Order of two Bloch levels at M in a tetragonal lattice with space group P4/nmm

A particle in the infinite continuum has H = −∇² + V, with

V = −0.4 C₁ − C₂
C₁ = sin x sin z + sin y sin z
C₂ = sin x sin y cos z

The coordinates are the phases bᵢ·r of the cell's reciprocal basis, so ∇² = ∂x² + ∂y² + 0.25∂z², with energies in units of ħ²b₁²/2m. Reciprocal vectors G = (h, j, l) have integer entries, and |G|² = h² + j² + 0.25l².

At Bloch vector k = (1/2, 1/2, 0), sector A is even under (x, y, z) → (−y, −x, −z), and odd under (−x + π, y, z). Sector B is even under (−y + π, −x + π, z), and odd under (−x + π, y, z). Bound their lowest levels, E_A and E_B, and Δ = E_B − E_A.

Bounds are rounded outwards (lower ones down, upper ones up), and each term in a sum's upper bound is rounded up. Percentages, and bounds on Δ for this V, come from the printed numbers.

Term by term V ≥ −(0.4×2 + 1×1) = −1.8, and subdividing the cell proves V ≥ v = −1.29.

Sector A has symmetrized waves of kinetic energy 0.5, 0.75, 1.5, …, of which five are needed.

function | kinetic energy t | mean square
f₁ = cos(x/2 + y/2) − sin(x/2 − y/2) | 0.5 | 1
f₂ = cos(x/2 + y/2) cos z − sin(x/2 − y/2) cos z | 0.75 | 1/2
f₃ = [sin(3x/2 + y/2) + cos(3x/2 − y/2) + sin(x/2 + 3y/2) − cos(x/2 − 3y/2)] sin z | 2.75 | 1
f₄ = [sin(3x/2 + y/2) + cos(3x/2 − y/2) − sin(x/2 + 3y/2) + cos(x/2 − 3y/2)] cos z | 2.75 | 1
f₅ = cos(3x/2 + 3y/2) cos z + sin(3x/2 − 3y/2) cos z | 4.75 | 1/2

C₁f₁ = (1/2) f₃
C₂f₁ = −(1/4) f₂ + (1/4) f₄ − (1/4) f₅
Vf₁ = 0.25 f₂ − 0.2 f₃ − 0.25 f₄ + 0.25 f₅

So f₁ has energy θ = 0.5, and squared couplings (after normalization) w₂ = 0.25²/2 = 0.03125, w₃ = 0.2² = 0.04, w₄ = 0.25² = 0.0625 and w₅ = 0.25²/2 = 0.03125. W = V − v is nonnegative with mean 1.29 in f₁, so Cauchy–Schwarz gives W ≥ |Wf₁⟩⟨Wf₁|/⟨f₁, Wf₁⟩ (Aronszajn). This rank-one term lifts the lowest level of −∇² + v from −0.79 to at least E, for any E between that and the next level, −0.54, at which Σ w/(t + v − E) ≤ 1.29²/(E + 0.79) − 1.29. At E = −0.55 the left side is 0.03125/0.01 + 0.1025/2.01 + 0.03125/4.01 ≤ 3.125 + 0.051 + 0.008 = 3.184 and the right is at least 5.643, so E_A ≥ −0.55. V averages 0 in f₂, so f₁ + u f₂ has energy (0.5 + 0.25 u + 0.375 u²)/(1 + 0.5 u²), and u = −0.73 gives E_A ≤ 0.41.

Sector B starts at t = 0.5, 0.75, 0.75, …, of which six are needed.

function | t | mean square
g₁ = sin(x/2 + y/2) − cos(x/2 − y/2) | 0.5 | 1
g₂ = sin(x/2 + y/2) sin z − cos(x/2 − y/2) sin z | 0.75 | 1/2
g₃ = sin(x/2 + y/2) cos z − cos(x/2 − y/2) cos z | 0.75 | 1/2
g₄ = [cos(3x/2 + y/2) + sin(3x/2 − y/2) + cos(x/2 + 3y/2) − sin(x/2 − 3y/2)] cos z | 2.75 | 1
g₅ = [cos(3x/2 + y/2) + sin(3x/2 − y/2) + cos(x/2 + 3y/2) − sin(x/2 − 3y/2)] sin z | 2.75 | 1
g₆ = sin(3x/2 + 3y/2) cos z + cos(3x/2 − 3y/2) cos z | 4.75 | 1/2

C₁g₁ = −g₂ − (1/2) g₅
C₂g₁ = (1/4) g₃ + (1/4) g₄ − (1/4) g₆
Vg₁ = 0.4 g₂ − 0.25 g₃ − 0.25 g₄ + 0.2 g₅ + 0.25 g₆

Here θ = 0.5, and w₂ = 0.4²/2 = 0.08, w₃ = 0.25²/2 = 0.03125, w₄ = 0.25² = 0.0625, w₅ = 0.2² = 0.04 and w₆ = 0.25²/2 = 0.03125. Now W has mean 1.29, and E = −0.56 lies between −0.79 and −0.54. The sum is 0.11125/0.02 + 0.1025/2.02 + 0.03125/4.02 ≤ 5.563 + 0.051 + 0.008 = 5.622, against 1.29²/0.23 − 1.29 ≥ 5.945, so E_B ≥ −0.56. V averages 0 in g₂, so g₁ + u g₂ has energy (0.5 + 0.4 u + 0.375 u²)/(1 + 0.5 u²), and u = −0.92 gives E_B ≤ 0.32.

So far −0.97 ≤ Δ ≤ 0.87, which leaves the order open. Now let P project on a sector's n functions of least kinetic energy, listed above or not. Ritz's upper bound ignores the rest. Schur's lower bound keeps the couplings to them, but lowers V to −1.29 among them. Aronszajn's lowers W = V + 1.29 ≥ 0 to WP(PWP)⁻¹PW, and also bounds the second level, which Temple's inequality needs.

sector | n | Ritz (upper) | Schur | Aronszajn | Temple | (upper − best lower)/splitting | time
A | 1 | 0.50 | −0.58 | −0.55 | no bound | 647% | 5 ms
A | 3 | 0.406 | 0.302 | 0.310 | −0.113 | 59% | 4 ms
A | 7 | 0.364 | 0.345 | 0.345 | 0.233 | 12% | 4 ms
A | 18 | 0.35177 | 0.35141 | 0.35142 | 0.34636 | 0.22% | 5 ms
A | 40 | 0.3514846 | 0.3514755 | 0.3514756 | 0.3512366 | 0.0055% | 7 ms
A | 91 | 0.35147645 | 0.35147643 | 0.35147643 | 0.35147588 | 1.2×10⁻⁵% | 17 ms
B | 1 | 0.50 | −0.65 | −0.56 | no bound | 654% | 4 ms
B | 3 | 0.27 | 0.03 | 0.07 | no bound | 123% | 4 ms
B | 10 | 0.205 | 0.182 | 0.184 | 0.069 | 13% | 5 ms
B | 24 | 0.18978 | 0.18922 | 0.18924 | 0.18240 | 0.33% | 6 ms
B | 53 | 0.1893141 | 0.1893060 | 0.1893062 | 0.1891127 | 0.0049% | 9 ms
B | 126 | 0.18930682 | 0.18930681 | 0.18930681 | 0.18930671 | 6.2×10⁻⁶% | 29 ms

Hence −0.16216964 ≤ Δ ≤ −0.16216961, and B is lower. Among all the levels at this k (uncertified), E_A is shared by bands 3 and 4 and E_B is shared by bands 1 and 2.

First-order perturbation theory gives Δ = 0, missing the splitting. Second order gives 0.5 − 0.03125/0.25 − 0.1025/2.25 − 0.03125/4.25 ≈ 0.3221 for A, which is provably too low, by about 18% of |Δ|. For B it gives 0.5 − 0.11125/0.25 − 0.1025/2.25 − 0.03125/4.25 ≈ 0.0021, which is provably too low, by about 115% of |Δ|.

With λV in place of V, the two unrounded second-order sums predict Δ ≈ −0.32 λ².

λ | predicted | certified Δ
−1 | −0.320 | [−0.163, −0.162]
0.25 | −0.0200 | [−0.0181, −0.0180]
0.5 | −0.0800 | [−0.0592, −0.0591]
1 | −0.320 | [−0.163, −0.162]
2 | −1.28 | [−0.400, −0.399]
4 | −5.12 | [−0.927, −0.926]